Two equal rooms joined by two doors

The hard box 0 < x < 28, 0 < y < 11 has a thin hard wall at x = 14, open for 0 < y < 6 and 7 < y < 9. Bound the lowest levels of the continuum −∇².

Bounds, including those on the lowest level's shift, are rounded outwards (lower ones down, upper ones up). Gaps and the shift come from the printed numbers.

Without the wall, the first levels are 905π²/94864 = 0.09416 and 317π²/23716 = 0.131922. With the doors shut, the first is 317π²/23716 = 0.131922. At energy E, the mode sin qy with q = mπ/11 has κ = √(q² − E), and with unit value at the wall and zero at both ends, its slope drops there by D = 2κ coth 14κ.

Weinstein's method lowers the levels by relaxing ψ = 0 on the wall to the single condition ∫gψ dy = 0. Take g = 12 on (6, 6.25), 5 on (6.25, 6.75), 8 on (6.75, 7), 6 on (9, 9.25) and 1 on (9.25, 11), so that G = ∫g sin qy dy = [12 cos(6q) − 7 cos(25q/4) + 3 cos(27q/4) − 8 cos(7q) + 6 cos(9q) − 5 cos(37q/4) − cos(11q)]/q. At E = 0.118:

m | κ | D | G | G²/D ≤
1 | 0.190874i | −0.7527 | 8.389 | −93.49
2 | 0.45636 | 0.9127 | −5.927 | 38.49
3 | 0.7849 | 1.570 | −2.3836 | 3.62
4 | 1.0895 | 2.179 | 3.698 | 6.28
5 | 1.386 | 2.772 | 3.388 | 4.15
6 | 1.679 | 3.358 | −7.471 | 16.63
7 | 1.9695 | 3.939 | 2.009 | 1.03
8 | 2.2588 | 4.5176 | 5.3392 | 6.32
9 | 2.5473 | 5.095 | −4.877 | 4.67
10 | 2.8353 | 5.671 | −1.207 | 0.26

The later terms add at most 10.53, for a total of at most −1.51. A negative total means that the constraint removes the one level below E, so λ₁ ≥ 0.118. From above, let ψ solve −∇²ψ = Eψ in each room. Across the doors it is piecewise linear, with 0 at the ends and 3 at 3, 2 at 5.5, 1 at 7.5, 1 at 8 and 1 at 8.5. Its transform is F = [7/5 sin(3q) + 18/5 sin(11q/2) − 4 sin(6q) − 2 sin(7q) + 2 sin(15q/2) + 2 sin(17q/2) − 2 sin(9q)]/q². At E = 0.12:

m | κ | D | F | F²D ≤
1 | 0.196043i | −0.9352 | 9.691 | −87.82
2 | 0.45417 | 0.9083 | 6.266 | 35.67
3 | 0.7836 | 1.567 | 1.834 | 5.28
4 | 1.0886 | 2.177 | −1.592 | 5.52
5 | 1.3853 | 2.771 | −1.436 | 5.72
6 | 1.678 | 3.356 | 1.5836 | 8.42
7 | 1.969 | 3.938 | −0.728 | 2.09
8 | 2.2584 | 4.517 | −0.995 | 4.48
9 | 2.547 | 5.094 | 1.257 | 8.05
10 | 2.835 | 5.670 | 0.207 | 0.25

The later terms add at most 8.50, for a total of at most −3.84. This has the sign of ∫|∇ψ|² − Eψ², so λ₁ ≤ 0.12. With several functions of each kind the sums become matrices, whose negative eigenvalues count the levels. The first row below starts afresh, with a constant g on each piece of wall and a single hat function in each door, and later rows subdivide these, most finely near the wall's tips. Levels that the first row already fixes to within 0.05% are left out.

functions g, ψ | λ₁ | λ₃ | λ₅ | λ₁'s gap/shift | time
2, 2 | 0.1174 to 0.1228 | 0.228 to 0.243 | 0.3548 to 0.3600 | 40% | 0.1 s
8, 8 | 0.1182 to 0.1193 | 0.2305 to 0.2335 | 0.3572 to 0.3590 | 8.2% | 0.1 s
15, 16 | 0.11844 to 0.11867 | 0.2310 to 0.2317 | 0.3574 to 0.3578 | 1.7% | 0.2 s
32, 34 | 0.118520 to 0.118543 | 0.2312 to 0.2314 | 0.3574 to 0.3576 | 0.17% | 0.4 s

The shift of λ₁ from the shut room is 0.01337 to 0.01341, and the table divides by the first. This shift is also the splitting from the lowest odd state, since that ignores the doors.